Is there a bond in the 4fσ state of BH⁵⁺?

An electron in ℝ³ has H = −½Δ − 5/r_A − 1/r_B in atomic units, with A and B fixed R apart. In ξ = (r_A+r_B)/R and η = (r_B−r_A)/R, the level that becomes 4f in the united atom, 4fσ, has axial angular momentum m = 0, no node in ξ and 3 nodes in η. With its energy E(R), does W = E + 5/R have a well, or dip under its limit at infinite R?

Bounds are rounded outwards (lower ones down, upper ones up), with the well's depth rounded down and distances after "good to" up. The percentage comes from the printed numbers.

1sσ, 2pσ, 3dσ and 4fσ never cross, so at large R they end at −25/2 (n = 1 on A), −25/8 (n = 2 on A), −25/18 (n = 3 on A) and −25/32 (n = 4 on A), 4fσ with parabolic numbers n₁ = 0, n₂ = 3. There W ≈ −25/32 + 4/R − 18/(5R²) − 312/(25R³) (uncertified), which repels at long range through the charges 1 and 4 of the fragments.

With E = −2p²/R², 2r_Ar_B(H−E) is the sum of X = −∂(ξ²−1)∂ + p²(ξ²−1) − 6Rξ on ξ > 1 and Y = −∂(1−η²)∂ + p²(1−η²) − 4Rη on |η| < 1. X's lowest eigenvalue α and Y's fourth β grow with p and cancel at the level, so 4fσ lies above a trial energy exactly when α + β > 0 there. On Laguerre and Legendre series, X and Y are diagonal plus a sum of squares. Dropping the squares beyond a cut gives exact floors under α and β, and zeroing the coefficients beyond it gives ceilings.
An uncertified scan of the curve suggests three distances, and their energies the trial value W = −0.515, where p² = 2.5R + 0.2575R²:
R = 6, p² ≈ 24.270: α ≥ −29.23 and β ≥ 29.28, so α + β ≥ 0.05.
R = 8, p² ≈ 36.480: α ≤ −39.32 and β ≤ 39.26, so α + β ≤ −0.06.
R = 10, p² ≈ 50.750: α ≥ −49.4 and β ≥ 49.5, so α + β ≥ 0.1.
So W is under −0.515 at 8 but above it at 6 and 10, and has a minimum between. Shorter cuts at N Laguerre and L Legendre terms show how many that takes:
N | L | W(6) ≥ | W(8) ≤ | W(10) ≥ | well? | time
2 | 5 | −3.0126 | −0.3976 | −9.3365 | undecided | 9 ms
2 | 7 | −0.5367 | −0.5109 | −3.2873 | undecided | 9 ms
2 | 9 | −0.5213 | −0.5177 | −0.5231 | undecided | 9 ms
3 | 11 | −0.5098 | −0.5192 | −0.5104 | yes | 9 ms
3 | 13 | −0.5097 | −0.5193 | −0.5091 | yes | 10 ms

Closer triples narrow it. W(7.2) is at least 2.6×10⁻⁵ under W(7) and 0.00037 under W(7.4). W(7.1) is at least 4.3×10⁻⁶ under W(7.08) and 2.3×10⁻⁷ under W(7.12). W(7.108) is at least 4.3×10⁻⁸ under W(7.106) and 1.4×10⁻⁹ under W(7.11). So a minimum lies within 0.002 of 7.108, where W ≤ −0.5222.

Here are more enclosures along 4fσ. The kinetic energy T, and W's slope, which the virial theorem gives as −(W+T)/R from unrounded values, are uncertified.
R | E | W + 25/32 | T | slope
4.3 | [−1.473, −1.472] | [0.471, 0.473] | 1.41 | −0.26
5.7 | [−1.376, −1.375] | [0.282, 0.284] | 0.776 | −0.049
7.2 | [−1.217, −1.216] | [0.258, 0.260] | 0.515 | 0.00096
8.9 | [−1.077, −1.076] | [0.266, 0.268] | 0.465 | 0.0055
11 | [−0.961, −0.960] | [0.274, 0.276] | 0.479 | 0.0025
12.6 | [−0.901, −0.900] | [0.277, 0.279] | 0.507 | −0.00024
18 | [−0.851, −0.850] | [0.208, 0.210] | 0.764 | −0.011

To cover the gaps between these points, note that the product RE falls as R grows, with slope −T. So a floor under E at R keeps W ≥ −0.54 inwards as far as (RE + 5)/(−0.54):
E(12.6) ≥ −0.901 gives RW ≥ −6.3526, good to 11.77.
E(11.77) ≥ −0.93 gives RW ≥ −5.9461, good to 11.02.
E(11.02) ≥ −0.96 gives RW ≥ −5.5792, good to 10.34.
E(10.34) ≥ −0.992 gives RW ≥ −5.25728, good to 9.74.
E(9.74) ≥ −1.024 gives RW ≥ −4.97376, good to 9.22.
E(9.22) ≥ −1.055 gives RW ≥ −4.7271, good to 8.76.
E(8.76) ≥ −1.086 gives RW ≥ −4.51336, good to 8.36.
E(8.36) ≥ −1.116 gives RW ≥ −4.32976, good to 8.02.
E(8.02) ≥ −1.143 gives RW ≥ −4.16686, good to 7.72.
E(7.72) ≥ −1.169 gives RW ≥ −4.02468, good to 7.46.
In all, 22 steps reach 0, the shortest 0.22 long at R = 6.98. W ≥ −0.525 takes 62 steps (0.4 s). W ≥ −0.5228 takes 142 steps (1.2 s).

So the least W for R ≤ 12.6 is in [−0.5228, −0.5222], a gap of 3.2% of the depth 0.0186 that comes next. Leaving the well outwards costs at least 0.0186 hartree, as W(12.6) ≥ −0.5036. Its bottom is at least 0.25 above −25/32, so this well is only metastable.